A particle in a floor plan of eight rectangles

A B · C D
E F G H ·

The columns are 2, 2, 1, 2 and 2 wide, and the rows, from the top, 1 and 3 high. Bound the lowest eigenvalue λ of the continuum −∇² in the lettered region, with ψ = 0 on its walls. Which shared edges matter most to the lower bound?

Bounds are rounded outwards (lower ones down, upper ones up). Gaps and losses come from the printed bounds.

Enlarging the region lowers λ, so the enclosing 9×4 box gives λ ≥ π²(1/81 + 1/16) ≥ 0.7386. Rounding it into a disc of the same area 29 also lowers it (Faber–Krahn), so λ ≥ 2.4048²π/29 ≥ 0.6264. Along a wall-to-wall chord of length ℓ, the kinetic energy is at least π²/ℓ² per unit probability. Summed over the axis-parallel chords through a point, 1/ℓ² is 1/49 + 1/16 = 65/784 in E, F and H; 1/16 + 1/16 = 1/8 in A, B and C; 1/49 + 1/9 = 58/441 in G; 1/16 + 1 = 17/16 in D. So λ ≥ 65π²/784 ≥ 0.8182.

The inscribed 4×4 rectangle ABEF gives λ ≤ π²/8 ≤ 1.234. A better trial state mixes the normalized ground states of two rectangles, each extended by zero: u₁ on ABEF (4×4, level 1.234) and u₂ on EFGH (7×3, level 1.299). Where they overlap, (∫uᵢuⱼ, ∫∇uᵢ·∇uⱼ) is (0.620, 0.508) for u₁u₂. These are rounded to the safe side, and ψ = 5u₁ + 4u₂ has ∫ψ² ≥ 65.8 and ∫|∇ψ|² ≤ 71.954, so λ ≤ 1.094.

Hersch's method gives each shared edge its own number p, and adds p∫ψ² over that edge to the energy on one side and −p∫ψ² on the other, which changes nothing in total. Each rectangle then separates into intervals with these Robin coefficients at their ends (∞ at walls), and λ is at least the lowest rectangle's level. The table gives each interval's two coefficients and its ground state, with rounded constants and coordinates measured within the rectangle, and adds up the exact levels, each rounded down.

rectangle | x ends: ground state | y ends: ground state | level ≥
A | (∞, −0.38): sin(0.414x) | (−0.72, ∞): sin(0.891(1−y)) | 0.171 + 0.794 = 0.965
B | (0.38, ∞): sin(0.972(2−x)) | (−1, ∞): (1−y) | 0.944
C | (∞, 2.98): sin(1.36x) | (−1.28, ∞): sinh(0.943(1−y)) | 1.841 − 0.889 = 0.952
D | (−2.98, ∞): sinh(2.98(2−x)) | (∞, ∞): sin(πy) | −8.881 + 9.869 = 0.988
E | (∞, −0.24): sin(0.593x) | (∞, 0.72): sin(0.773y) | 0.351 + 0.598 = 0.949
F | (0.24, 0.36): cos(0.519x − 0.43) | (∞, 1): sin(0.819y) | 0.269 + 0.670 = 0.939
G | (−0.36, 0.34): cosh(0.379(1−x) + 1.5) | (∞, ∞): sin(πy/3) | −0.144 + 1.096 = 0.952
H | (−0.34, ∞): sin(0.475(2−x)) | (∞, 1.28): sin(0.852y) | 0.225 + 0.725 = 0.950

Hence λ ≥ 0.939, set by F. Subdividing tightens this. Each row below uses the optimal p on its grid for the lower bound, and Rayleigh–Ritz with piecewise biquadratic functions for the upper one. Graded parts grow as 1:3:5:… from both ends.

parts per side | numbers p | functions | lower | upper | gap/upper | time
1 | 8 | 17 | 0.945 | 1.011 | 6.5% | 7 ms
2 equal | 48 | 97 | 0.962 | 0.999 | 3.7% | 10 ms
4 equal | 224 | 449 | 0.977 | 0.994 | 1.7% | 30 ms
8 equal | 960 | 1921 | 0.9849 | 0.9926 | 0.78% | 90 ms
8 graded | 960 | 1921 | 0.9882 | 0.9919 | 0.37% | 90 ms
16 graded | 3968 | 7937 | 0.9906 | 0.9918 | 0.12% | 0.4 s

The certificate's 0.939 closes 70% of the gap between the chords' 0.8182 and the upper bound 0.9918.

The undivided rectangles give 0.9452 with optimal p. Here one edge at a time is held at p = 0, a plain Neumann cut, and the others are re-optimized.

edge | size of its best p | λ ≥ | loss
B–F | 1.00 | 0.7255 | 0.2197
F–G | 0.37 | 0.8220 | 0.1232
E–F | 0.25 | 0.8754 | 0.0698
A–E | 0.73 | 0.8801 | 0.0651
C–H | 1.28 | 0.8938 | 0.0514
G–H | 0.34 | 0.8943 | 0.0509
C–D | 2.99 | 0.9389 | 0.0063
A–B | 0.38 | 0.9394 | 0.0058

The largest p, 2.99 at C–D, isn't the most needed: its two rectangles hold 0.1% of the best trial state, and those of B–F hold 58%.